Completing the square for a quartic potential on the line

(a) A particle on the line has H = −d²/dx² + V with V = 9x⁴ − |x|³/2 − |x|/4 (ħ²/2m = 1). E₀ is its lowest energy. Bound E₀ from below by factorizing H, and from above by a trial state.
(b) As in (a), with V = 9x⁴ − |x|³/2 − |x|/2.
(c) As in (a), with V = 9x⁴ − |x|³/2 − 9|x|.

Bounds are rounded outwards (lower ones down, upper ones up). Gaps, and the percentages by which bounds miss, come from the rounded numbers as printed.

(a) The ground state has no node, so work among even states. By symmetry all formulas are written for x > 0.

For real W(x), integrating ‖ψ′ + Wψ‖² by parts gives H = A†A + U, with A = d/dx + W and U = V + W′ − W² (W(0) = 0 leaves no boundary term). As A†A ≥ 0, E₀ ≥ inf U, and a number lies under U if the difference can be written with no negative term.

With W = ax, U = 9x⁴ − x³/2 − a²x² − x/4 + a, and inf U is largest near a = 1.98. For W = 2x,
  W′ = 2 and W² = 4x²
  U = 9x⁴ − x³/2 − 4x² − x/4 + 2
  U − 4/3 = 9x⁴ − x³/2 − 4x² − x/4 + 2/3 = 9(x² − x/36 − 1/4)² + (27/80)(x − 5/9)² + 7x²/45 ≥ 0
so E₀ ≥ 4/3 > 1.33.

With W = bx² + ax, U = (9 − b²)x⁴ − (2ab + 1/2)x³ − a²x² + (2b − 1/4)x + a, and inf U is largest near a = 1.83 and b = 1.13. For W = 6x²/5 + 9x/5,
  W′ = 12x/5 + 9/5 and W² = 36x⁴/25 + 108x³/25 + 81x²/25
  U = 189x⁴/25 − 241x³/50 − 81x²/25 + 43x/20 + 9/5
  U − 9/5 = 189x⁴/25 − 241x³/50 − 81x²/25 + 43x/20 = x(x − 2/3)²(189x/25 + 3771/790) + (961/1975)x(x − 15/62)² ≥ 0
so E₀ ≥ 9/5 = 1.8.

Upper bound. The mean energy of any trial state is at least E₀. The state ψ = e^(−a²x²/2) has ⟨xⁿ⁺²⟩/⟨xⁿ⟩ = (n + 1)/(2a²) and ⟨x⟩ = 1/(√π·a), and kinetic energy a²/2. So ⟨H⟩ = a²/2 + 27/(4a⁴) − 1/(2√π·a³) − 1/(4√π·a), which has a minimum near a = 1.71, and a = 5/3 gives E₀ ≤ 25/18 + 2187/2500 − 27/(250√π) − 3/(20√π) < 2.12.

So 1.80 ≤ E₀ ≤ 2.12, a gap of 15% of the zero-point energy (2.10). Numerically (uncertified) E₀ ≈ 2.064. On the same scale the lower bounds 1.33 and 1.80 miss it by 35% and 13%, and the upper by 2.7%. In the numerical state, and for the last W, ⟨A†A⟩ makes up 5% of E₀ − 9/5 and ⟨U − 9/5⟩ the other 95%.

(b) With W = ax, U = 9x⁴ − x³/2 − a²x² − x/2 + a, and inf U is largest near a = 1.94. For W = 2x,
  W′ = 2 and W² = 4x²
  U = 9x⁴ − x³/2 − 4x² − x/2 + 2
  U − 6/5 = 9x⁴ − x³/2 − 4x² − x/2 + 4/5 = x(x − 1/2)²(9x + 17/2) + (9/4)(x − 7/12)² + 11/320 ≥ 0
so E₀ ≥ 6/5 = 1.2.

With W = bx² + ax, U = (9 − b²)x⁴ − (2ab + 1/2)x³ − a²x² + (2b − 1/2)x + a, and inf U is largest near a = 1.75 and b = 1.21. For W = 7x²/6 + 7x/4,
  W′ = 7x/3 + 7/4 and W² = 49x⁴/36 + 49x³/12 + 49x²/16
  U = 275x⁴/36 − 55x³/12 − 49x²/16 + 11x/6 + 7/4
  U − 43/25 = x(x − 5/8)²(275x/36 + 715/144) + (41/256)(x − 1/3)² + 5x/9216 + 703/57600 ≥ 0
so E₀ ≥ 43/25 = 1.72.

Upper bound. The state ψ = e^(−a²x²/2) has ⟨xⁿ⁺²⟩/⟨xⁿ⟩ = (n + 1)/(2a²) and ⟨x⟩ = 1/(√π·a), and kinetic energy a²/2. So ⟨H⟩ = a²/2 + 27/(4a⁴) − 1/(2√π·a³) − 1/(2√π·a), which has a minimum near a = 1.70, and a = 5/3 gives E₀ ≤ 25/18 + 2187/2500 − 27/(250√π) − 3/(10√π) < 2.034.

So 1.720 ≤ E₀ ≤ 2.034, a gap of 15% of the zero-point energy (2.08). Numerically (uncertified) E₀ ≈ 1.9773. On the same scale the lower bounds 1.200 and 1.720 miss it by 37% and 12%, and the upper by 2.7%. In the numerical state, and for the last W, ⟨A†A⟩ makes up 7% of E₀ − 43/25 and ⟨U − 43/25⟩ the other 93%.

(c) With W = ax², U = (9 − a²)x⁴ − x³/2 + (2a − 9)x, and inf U is largest near a = 2.45. For W = 5x²/2,
  W′ = 5x and W² = 25x⁴/4
  U = 11x⁴/4 − x³/2 − 4x
  U + 19/8 = 11x⁴/4 − x³/2 − 4x + 19/8 = x(x − 4/5)²(11x/4 + 39/10) + (112/25)(x − 29/40)² + 101/5000 ≥ 0
so E₀ ≥ −19/8 > −2.38.

With W = bx² + ax, U = (9 − b²)x⁴ − (2ab + 1/2)x³ − a²x² + (2b − 9)x + a, and inf U is largest near a = −0.573 and b = 3.00. For W = 3x² − x/2,
  W′ = 6x − 1/2 and W² = 9x⁴ − 3x³ + x²/4
  U = 5x³/2 − x²/4 − 3x − 1/2
  U + 15/8 = 5x³/2 − x²/4 − 3x + 11/8 = (x − 2/3)²(5x/2 + 37/12) + 1/216 ≥ 0
so E₀ ≥ −15/8 > −1.88.

Upper bound. The state ψ = e^(−a²x²/2) has ⟨xⁿ⁺²⟩/⟨xⁿ⟩ = (n + 1)/(2a²) and ⟨x⟩ = 1/(√π·a), and kinetic energy a²/2. So ⟨H⟩ = a²/2 + 27/(4a⁴) − 1/(2√π·a³) − 9/(√π·a), which has a minimum near a = 1.46, and a = 3/2 gives E₀ ≤ 9/8 + 4/3 − 4/(27√π) − 6/√π < −1.01.

So −1.88 ≤ E₀ ≤ −1.01, a gap of 29% of the zero-point energy (3.01). Numerically (uncertified) E₀ ≈ −1.371. On the same scale the lower bounds −2.38 and −1.88 miss it by 34% and 17%, and the upper by 12%. In the numerical state, and for the last W, ⟨A†A⟩ makes up 2% of E₀ + 15/8 and ⟨U + 15/8⟩ the other 98%.